3-state Potts model on the Lieb lattice, with J₁, J₂, J₃ and J₃′

The infinite Lieb lattice consists of the integer points (x, y) with no odd coordinate (type A) or one (type B), with metric R² = x² + y². Each site has one of 3 colours s, and H = Σ J δ(sᵢ, sⱼ), counting each pair once, with couplings labelled by symmetry class.

class | R² | example | pairs per site
1 | 1 | (0,0) to (1,0), A–B | 4/3
2 | 2 | (1,0) to (0,1), B–B | 4/3
3 | 4 | (0,0) to (2,0), A–A | 2/3
3′ | 4 | (−1,0) to (1,0), B–B, a site at its midpoint | 2/3

Bound the ground-state energy per site, E₀, for (J₁, J₂, J₃, J₃′) = (6, 6, 4, 5), (−5, 2, 2, −1), (−5, 4, 2, 1) and (−8, 2, 9, 4).

With spatial averages P = ⟨δ(sᵢ, sⱼ)⟩, the energy per site is E = (4/3)J₁P₁ + (4/3)J₂P₂ + (2/3)J₃P₃ + (2/3)J₃′P₃′. An inequality that holds in every state of a small cluster can be averaged over all the cluster's symmetry images. That makes it a linear constraint on these moments in any configuration, periodic or not. Below, a, b, c, … are the values on a cluster's sites, in order, and brackets give the classes of their pairs. Each step adds a constraint that the last optimum violates, and minimizes E again. The steps were picked from a wider search, with the final certificate known.

For (6, 6, 4, 5), E = 8P₁ + 8P₂ + (8/3)P₃ + (10/3)P₃′. Term by term, E ≥ 0 at the moments (P₁, P₂, P₃, P₃′) = (0, 0, 0, 0).
On the 4-site cluster a (−1,0), b (0,0), c (1,0), d (0,1) [ab, bc, bd in class 1; ad, cd in 2; ac in 3′], unit weights give ⟨Σ N²⟩ = 4 + 6P₁ + 4P₂ + 2P₃′ ≥ 4+1+1, or L₁ = −1 + 3P₁ + 2P₂ + P₃′ ≥ 0. Here N is the total weight of the sites of one colour, and 3 integers with a given sum have the least Σ N² when as equal as possible. It was −1 at the last optimum; now linear programming gives E ≥ 8/3 at (1/3, 0, 0, 0).
On the square a (0,−1), b (−1,0), c (1,0), d (0,1) [ab, ac, bd, cd in 2; ad, bc in 3′], unit weights give ⟨Σ N²⟩ = 4 + 8P₂ + 4P₃′ ≥ 4+1+1, or L₂ = −1 + 4P₂ + 2P₃′ ≥ 0. It was −1; now E ≥ 3 at (1/6, 0, 0, 1/2).
On the centred square a (0,−1), b (−1,0), c (0,0), d (1,0), e (0,1) [ac, bc, cd, ce in 1; ab, ad, be, de in 2; ae, bd in 3′], unit weights give ⟨Σ N²⟩ = 5 + 8P₁ + 8P₂ + 4P₃′ ≥ 4+4+1, or L₃ = −1 + 2P₁ + 2P₂ + P₃′ ≥ 0. It was −1/6; now E ≥ 10/3 at (0, 0, 0, 1).
On a (0,0), b (1,0), c (2,0), d (0,1), e (2,1), f (0,2), g (1,2), k (2,2), with [ab] for δ(a, b), add these lines, whose means follow the arrows:
  [ab] + [ad] + [bc] + [ce] + [df] + [ek] + [fg] + [gk] → 8P₁
  [bd] + [be] + [dg] + [eg] → 4P₂
  [ac] + [af] + [ck] + [fk] → 4P₃
Over 3⁸ states the least sum is 2, so L₄ = −1 + 4P₁ + 2P₂ + 2P₃ ≥ 0. It was −1; now E ≥ 11/3 at (1/4, 0, 0, 1/2).
The certificate is E − 11/3 = (10/3)L₃ + (1/3)L₄ + (2/3)P₂ + 2P₃, in which no term is negative. From above, a search of periodic cells suggests colour 1 at (0,0), (0,1); colour 2 at (0,2), (0,3); otherwise colour 3, with periods (2,2), (2,−2) (6-site √2×√2 cell). Per cell 2 of 8, 0 of 8, 0 of 4 and 2 of 4 pairs are alike, which matches the optimum, so E₀ = 11/3.
Relative to the ordering energy (a uniformly random configuration’s energy minus this one’s), 22/3 − 11/3 = 11/3, the gap went 100%, 27%, 18%, 9.1%, 0, and dropping one constraint reopens it to 12% (L₃) or 9.1% (L₄). For general couplings the multipliers are 2J₃′/3 on L₃, (J₁ − J₃′)/3 on L₄, (4J₂ − 2J₁ − 2J₃′)/3 on P₂ and (2J₃ + 2J₃′ − 2J₁)/3 on P₃. Varying J₃ alone, the proof holds for J₃ ≥ 1. Below 1 the structure is beaten by colour 1 where 2x + y ≡ 1, 3 mod 4; colour 2 for 0; otherwise colour 3 (6-site cell), with moments (0, 0, 1/2, 1).

For (−5, 2, 2, −1), E = −(20/3)P₁ + (8/3)P₂ + (4/3)P₃ − (2/3)P₃′. With L₁ to L₄, E ≥ −22/3 at (1, 0, 0, 1).
On (0,0), (1,0), (0,1) [ab, ac in 1; bc in 2], weights −1, 1, 1 give ⟨Σ N²⟩ = 3 − 4P₁ + 2P₂ ≥ 1, or L₅ = 1 − 2P₁ + P₂ ≥ 0. It was −1; now E ≥ −14/3 at (1, 1, 0, 1).
On (0,0), (1,0), (2,0) [ab, bc in 1; ac in 3], weights 1, −1, 1 give ⟨Σ N²⟩ = 3 − 4P₁ + 2P₃ ≥ 1, or L₆ = 1 − 2P₁ + P₃ ≥ 0. It was −1; now E ≥ −4 at (1/2, 0, 0, 1).
The certificate is E + 4 = (8/3)L₅ + (2/3)L₆ + (2/3)P₃ + (2/3)(1 − P₃′). Take colour 1 at (0,0), (1,0), (1,2); otherwise colour 2, with periods (2,2), (2,−2) (6-site √2×√2 cell). Per cell 4 of 8, 0 of 8, 0 of 4 and 4 of 4 pairs are alike, which matches the optimum, so E₀ = −4.
Relative to the ordering energy, −10/9 + 4 = 26/9, the gap went 115%, 23%, 0, and dropping one constraint reopens it to 69% (L₅) or 23% (L₆). The simpler choice of colour 1 everywhere has moments (1, 1, 1, 1), so the certificate's nonzero term is P₃ = 1, and it lies (2/3)·1 = 2/3 above the lower bound.

For (−5, 4, 2, 1), E = −(20/3)P₁ + (16/3)P₂ + (4/3)P₃ + (2/3)P₃′. With L₁ to L₆, E ≥ −3 at (1/2, 0, 0, 1/2).
The certificate is E + 3 = (1/3)L₂ + (10/3)L₅ + (2/3)P₂ + (4/3)P₃. Take colour 1 where 5x + y ≡ 0, 1, 6, 11 mod 12; colour 2 for 2, 7, 8, 9; otherwise colour 3 (18-site cell). Per cell 12 of 24, 0 of 24, 0 of 12 and 6 of 12 pairs are alike, which matches the optimum, so E₀ = −3.
Relative to the ordering energy, 2/9 + 3 = 29/9, dropping one constraint reopens the gap to 10% (L₂) or 62% (L₅). As P₃′ = 1/2 + (1/2)L₂ − 2P₂, any configuration within ε of E₀ has 1/2 − 3ε ≤ P₃′ ≤ 1/2 + (3/2)ε.

For (−8, 2, 9, 4), E = −(32/3)P₁ + (8/3)P₂ + 6P₃ + (8/3)P₃′. With L₁ to L₆, E ≥ −14/3 at (1/2, 1/4, 0, 0).
The certificate is E + 14/3 = (2/3)L₂ + (16/3)L₆ + (2/3)P₃ + (4/3)P₃′. Take colour 1 at (0,0), (1,0), (0,1); colour 2 at (2,0), (3,0), (2,1); otherwise colour 3, with periods (2,2), (−2,4) (9-site cell). Per cell 6 of 12, 3 of 12, 0 of 6 and 0 of 6 pairs are alike, which matches the optimum, so E₀ = −14/3.
Relative to the ordering energy, 2/9 + 14/3 = 44/9, dropping one constraint reopens the gap to 14% (L₂) or 68% (L₆). For general couplings the multipliers are J₂/3 on L₂, −2J₁/3 on L₆, (2J₁ + 2J₃)/3 on P₃ and (2J₃′ − 2J₂)/3 on P₃′. Varying J₃ alone, the proof holds for J₃ ≥ 8.

The searches whose results were kept took 0.3 s.